Ground state of 9 particles with the inverse-cube repulsion 1/r³ on a prolate spheroid

9 identical classical particles lie on the spheroid ρ² + (z/3)² = 1 (ρ is the distance from the z axis). Each of the 36 pairs adds v = 1/r³, with r the straight-line distance. Enclose the lowest energy E₀ over all configurations.

Bounds are rounded outwards (lower ones down, upper ones up). Gaps come from the printed bounds.

The tangent in r² at r = 4.5 gives v ≥ 0.027434 − 0.00081289r² (rounded outwards). All points lie in a ball of squared radius 9, so Σ_pairs r² ≤ 729, and E₀ ≥ 0.39. A regular 9-gon at ρ = 1 has the distances 0.684, 1.286, 1.732, 1.97. Unrounded, they give v = 3.12, 0.471, 0.192, 0.131, so E₀ ≤ 35.3.

The best of 600 numerical descents (point group C2), with its particles grouped by place on the meridian, and with distances and energies from the unrounded positions:
particles | ρ | z | azimuths φ (°) | nearest r | Σv within
1 | 0.089 | 2.988 | 161 | 1.559 | 0
2 | 0.82 to 0.89 | 1.38 to 1.72 | 0 213 | 1.56 to 1.67 | 0.214
1 | 0.98 | 0.596 | 93 | 1.724 | 0
1 | 1 | 0 | 317 | 1.853 | 0
1 | 0.98 | −0.596 | 180 | 1.724 | 0
2 | 0.82 to 0.89 | −1.72 to −1.38 | 60 273 | 1.56 to 1.67 | 0.214
1 | 0.089 | −2.988 | 112 | 1.559 | 0
Pairs between rows add 3.287. The total, verified and rounded up, gives E₀ ≤ 3.715.

Let K(x, x′) = Σ_m K_m(s, s′) cos m(φ − φ′), s being the place on the meridian. If each K_m is a positive semidefinite form in a few functions of s, then Σ_ij K, with i = j included, is a sum of squares. Subtracting it and sharing the one-body terms among the pairs gives E₀ ≥ 36 min [v − 2K(x, x′) + W(x) + W(x′)] with W = −K(x, x)/8. With functions adapted to the trial configuration above, a semidefinite program picks K at sampled positions, and the minimum is then bounded rigorously on small cells that cover all positions. Its dual, the relaxed optimum, is a pair distribution that no configuration need have. The table gives its (uncertified) particle count and mean z in zones cut midway between the rows above, omitting zones with under 0.01 and merging neighbours whose means nearly coincide. Gaps are relative to 9a|v′(a)| = 5.80, with a = 1.67 the median nearest distance.
functions for m = 0, 1, … | relaxed optimum | lower bound | gap | seconds
4 1 | 2.15 at 2.98, 0.59 at 1.32, 1.75 at 0.77, 1.76 at −0.75, 0.59 at −1.31, 2.16 at −2.98 | 1.97 | 30% | 6.8
6 3 | 1.39 at 2.94, 0.76 at 1.56, 2.35 at 0.78, 2.36 at −0.77, 0.75 at −1.55, 1.39 at −2.94 | 3.295 | 7.2% | 7.4
8 5 3 1 | 1.02 at 2.99, 2.02 at 1.51, 0.45 at 0.91, 2.03 at ≈0, 0.3 at −0.87, 2.16 at −1.48, 1.02 at −2.99 | 3.646 | 1.2% | 9.2
11 8 6 4 1 | 1 at 3, 2.19 at 1.52, 0.2 at 0.61, 2.26 at −0.01, 0.16 at −0.67, 2.19 at −1.52, 1 at −3 | 3.676 | 0.67% | 6.8
13 12 10 8 6 4 1 | 1 at 3, 2.22 at 1.52, 0.16 at 0.54, 2.24 at ≈0, 0.16 at −0.54, 2.22 at −1.52, 1 at −3 | 3.687 | 0.48% | 15

Of the best kernel's gap of 0.028 (with shares from unrounded values), 53% is the trial's Σ_ij K, led by m = 5 (23%), m = 1 (13%), m = 4 (7%) and m = 3 (5%). Passing from sampled positions to whole cells loses 12%, and the rest is pairs above the minimum.

The number n of particles with |z| < 3 cos(15π/32) ≈ 0.294 is 1 in the trial and 2.24 in the best kernel's relaxed optimum. Once n is fixed, pairs with two, one or no particles there can have separate minima. For n = 1 a new kernel gives 8 × 0.102123 + 28 × 0.102579 ≥ 3.689. One more kernel is made for n = 0 and one for n = 2 to 9 together (54 s in all), and each n takes the best bound from any kernel, the earlier ones included:
n | E, at least
0 | 3.692
1 | 3.689
2 to 5 | 3.688
6 to 7 | 3.689
8 to 9 | 3.690
No value of n is ruled out. In all, 3.688 ≤ E₀ ≤ 3.715, a gap of 0.47% against the tangent's 57%.